Quantum Max Cut on a ring of 10 with one edge capped, with weights

On 11 qubits, hᵢⱼ = (1 − SWAPᵢⱼ)/2 projects on a singlet. Bound the top eigenvalue λ of Σ w hᵢⱼ over the 12 edges:
w = 3 on 1–11, 2–3, 9–10
w = 2 on 1–2, 1–10, 2–11, 4–5, 6–7
w = 1 on 3–4, 5–6, 7–8, 8–9

Bounds are rounded outwards (lower ones down, upper ones up). Percentages come from the printed bounds, and the share of λ that the matching achieves is rounded down.

Any state's score bounds λ from below. A maximum cut, {1,3,5,7,9} | {2,4,6,8,10,11}, misses 2–11, and scores 21/2 as a product state. Singlets on the matching 1–11, 2–3, 4–5, 6–7, 9–10 leave 1/4 on the other edges, and score 13 + 10/4 = 15.5.

From above, a star of d edges has Σh ≤ (d+1)/2, so the positive parts of 2⟨h⟩ − 1 form a fractional matching. Its dual, yᵢ + yⱼ ≥ w with y = 3 on {1,2,9}, 2 on {4} and 1 on {6,7} (0 elsewhere), gives λ ≤ (23 + 13)/2 = 18.

Squares of Hermitian operators are nonnegative, and expand by h² = h and {hᵢⱼ, hᵢₖ} = (hᵢⱼ + hᵢₖ − hⱼₖ)/2.
  (4 − 2h₁,₁₀ − 3h₁,₁₁)² = 16 − 9h₁,₁₀ − 12h₁,₁₁ − 3h₁₀,₁₁, weight 24
  (9 − 8h₂,₃ − 2h₃,₄)² = 81 − 72h₂,₃ − 24h₃,₄ − 8h₂,₄, weight 12
  (6 − 5h₄,₅ − 2h₅,₆)² = 36 − 30h₄,₅ − 15h₅,₆ − 5h₄,₆, weight 19
  (6 − 5h₆,₇ − 2h₇,₈)² = 36 − 30h₆,₇ − 15h₇,₈ − 5h₆,₈, weight 19
  (4 − 2h₈,₉ − 3h₉,₁₀)² = 16 − 9h₈,₉ − 12h₉,₁₀ − 3h₈,₁₀, weight 32
  (4 − 2h₁,₁₀ − 3h₉,₁₀)² = 16 − 9h₁,₁₀ − 12h₉,₁₀ − 3h₁,₉, weight 40
  (3 − 2(h₁,₂ + h₁,₁₁ + h₂,₁₁))² = 9 − 6(h₁,₂ + h₁,₁₁ + h₂,₁₁), weight 96
The weighted sum is ≥ 0, with constant 24×16 + 12×81 + 19×36 + 19×36 + 32×16 + 40×16 + 96×9 = 4740. Dropping non-edges, each coefficient of −h should reach 288w:
  1–2: 96×6 = 576
  1–10: 24×9 + 40×9 = 576
  1–11: 24×12 + 96×6 = 864
  2–3: 12×72 = 864
  2–11: 96×6 = 576
  3–4: 12×24 = 288
  4–5: 19×30 = 570, short by 6
  5–6: 19×15 = 285, short by 3
  6–7: 19×30 = 570, short by 6
  7–8: 19×15 = 285, short by 3
  8–9: 32×9 = 288
  9–10: 32×12 + 40×12 = 864
Since h ≤ 1, λ ≤ (4740 + 18)/288 < 16.5209.

Diagonalization certifies 15.94756 ≤ λ ≤ 15.94757. Measured from the lower end, the stars are 13% off and these squares 3.6%. At level k of a hierarchy, a semidefinite program finds the best sum of squares of degree-k polynomials in Paulis or swaps:
  Pauli level 1 (55 moments): λ ≤ 20.4188, 28% off
  swap level 1 (1045 moments, 0.6 s): λ ≤ 15.9905, 0.27% off
  Pauli level 2 (1045 moments, 0.7 s): λ ≤ 15.9540, 0.040% off
  swap level 1 plus products of two edges (2329 moments, 7 s): λ ≤ 15.94770, <0.001% off

Uncertified ⟨h⟩ at swap level 1 (in brackets, the top eigenstate): 0.25 (0.25) on 1–2, 0.45 (0.43) on 1–10, 0.94 (0.96) on 1–11, 0.98 (0.99) on 2–3, 0.29 (0.26) on 2–11, 0.36 (0.34) on 3–4, 0.96 (0.97) on 4–5, 0.40 (0.38) on 5–6, 0.91 (0.92) on 6–7, 0.52 (0.50) on 7–8, 0.45 (0.41) on 8–9, 0.92 (0.94) on 9–10. The relaxation puts 17.522 on the 55 pairs within {1…11}, where a total spin ≥ 1/2 allows (11 − 1)(11 + 3)/8 = 17.5. That constraint alone gives 15.9896, closing 2% of the gap.

By the printed squares alone, the matching achieves 15.5/16.5209 ≥ 93.8% of λ.